The one-dimensional soft-Coulomb model of [He–H–H–H]³⁺

Two electrons on a continuous line repel by w(r) = 1/√(r² + 0.25), in atomic units. Fixed nuclei of charges 2, 1, 1 and 1 at x = −2.25, −0.75, 0.75 and 2.25 attract each with v(x) = −2/√((x + 2.25)² + 0.25) − 1/√((x + 0.75)² + 0.25) − 1/√((x − 0.75)² + 0.25) − 1/√((x − 2.25)² + 0.25). E is the lowest singlet, and E′ the lowest triplet. Nuclear repulsion is not included.

Bounds, including those on v and orbital energies, are rounded outwards (lower ones down, upper ones up). Gaps come from the printed numbers.

Cutting the line at ±7 with Neumann conditions can only lower E, and v ≥ −0.815 outside. With one or two electrons out there, their repulsion dropped and the rest bounded as below, the energy is at least −4.088 − 0.815 = −4.903 or −2 × 0.815 = −1.630. So a lower bound for |x| < 7 holds on the whole line, up to −4.903.

At the nuclei, v(−2.25) = −4 − 1/√2.5 − 1/√9.25 − 1/√20.5 = −5.182, v(−0.75) = −2/√2.5 − 2 − 1/√2.5 − 1/√9.25 = −4.226, v(0.75) = −2/√9.25 − 1/√2.5 − 2 − 1/√2.5 = −3.923 and v(2.25) = −2/√20.5 − 1/√9.25 − 1/√2.5 − 2 = −3.403. Inside the cuts, orbitals 1 to 5 have energies of at least −4.088, −3.409, −2.844, −2.195, −1.595. Dropping w gives E ≥ −2 × 4.088 = −8.176.

A preliminary trial state gives E ≤ −7.17. Bazley's inequality w ≥ P[P(w + c)⁻¹P]⁻¹P − c holds for any projection P and shift c > 0. If P keeps the orbital products with energy under the cutoff −7.17 + c, all others stay at or above −7.17, and a finite matrix gives the bound. For the orbitals (1,1) alone, ⟨w⟩ ≈ 1.213 would become 1/0.5645 − 0.7 ≈ 1.071 at c = 0.7. The cutoff −6.47 keeps (1,1), (1,2), (1,3) and (2,2), where 1/(w + 0.7) ≈ [[0.565, −0.080, 0.013, −0.064], [−0.080, 0.727, −0.170, 0.088], [0.013, −0.170, 0.791, −0.049], [−0.064, 0.088, −0.049, 0.683]]. From unrounded entries and orbital energies, H becomes [[−7.060, 0.185, 0.019, 0.148], [0.185, −6.708, 0.308, −0.152], [0.019, 0.308, −6.297, 0.058], [0.148, −0.152, 0.058, −6.016]], which gives −7.193. The best trial state's main configurations in the first eight orbitals have these uncertified weights.
orbitals | energy | in that matrix's lowest state | in the best trial state
(1,1) | −2 × 4.088 = −8.176 | 0.7146 | 0.6646
(1,2) | −4.088 − 3.409 = −7.497 | 0.2294 | 0.2579
(2,2) | −2 × 3.409 = −6.818 | 0.0310 | 0.0344
(1,3) | −4.088 − 2.844 = −6.932 | 0.0250 | 0.0309
(2,3) | −3.409 − 2.844 = −6.253 | left out | 0.0050
(1,4) | −4.088 − 2.195 = −6.283 | left out | 0.0036
(1,5) | −4.088 − 1.595 = −5.683 | left out | 0.0012
all others | – | under 0.0005 | 0.0024

Rayleigh–Ritz with walls at ±7 gives upper bounds, and gaps are relative to w's effect, 0.997.
c | cutoff | Neumann states | lower | upper | gap | time
0.7 | −6.47 | 4 | −7.193 | −7.155 | 3.8% | 30 ms
2 | −5.17 | 10 | −7.1816 | −7.1743 | 0.73% | 30 ms
5 | −2.17 | 45 | −7.1793 | −7.1780 | 0.13% | 30 ms
10 | 2.83 | 132 | −7.17888 | −7.17864 | 0.024% | 50 ms
30 | 22.83 | 458 | −7.1788055 | −7.1787972 | 0.00083% | 0.19 s
So −7.1788055 ≤ E ≤ −7.1787972. Removing one electron leaves [He–H–H–H]⁴⁺ in [−4.08704, −4.08703], costing 3.0917572 to 3.0917755.

The same method encloses the other state.
state | bound without w (inside the cuts) | main orbitals and weight | lower | upper | minus E
lowest triplet | −7.497 | (1,2), 94% | −7.0340261 | −7.0340227 | [0.1447711, 0.1447828]

Moving the four nuclei gives:
spacings | nuclear repulsion | that plus E | E′ − E
0.5, 0.5, 0.5 | 4w(0.5) + 3w(1) + 2w(1.5) = 9.6050 | [−1.48917, −1.48913] | [1.32751, 1.32759]
1, 1, 1 | 4w(1) + 3w(2) + 2w(3) = 5.6905 | [−2.90374, −2.90371] | [0.40324, 0.40329]
1.5, 1.5, 1.5 | 4w(1.5) + 3w(3) + 2w(4.5) = 3.95794216 | [−3.2208634, −3.2208550] | [0.1447711, 0.1447828]
2, 2, 2 | 4w(2) + 3w(4) + 2w(6) = 3.0167 | [−3.31925, −3.31923] | [0.06706, 0.06708]
3, 3, 3 | 4w(3) + 3w(6) + 2w(9) = 2.0353 | [−3.40285, −3.40282] | [0.02402, 0.02406]
The total falls at each step outwards.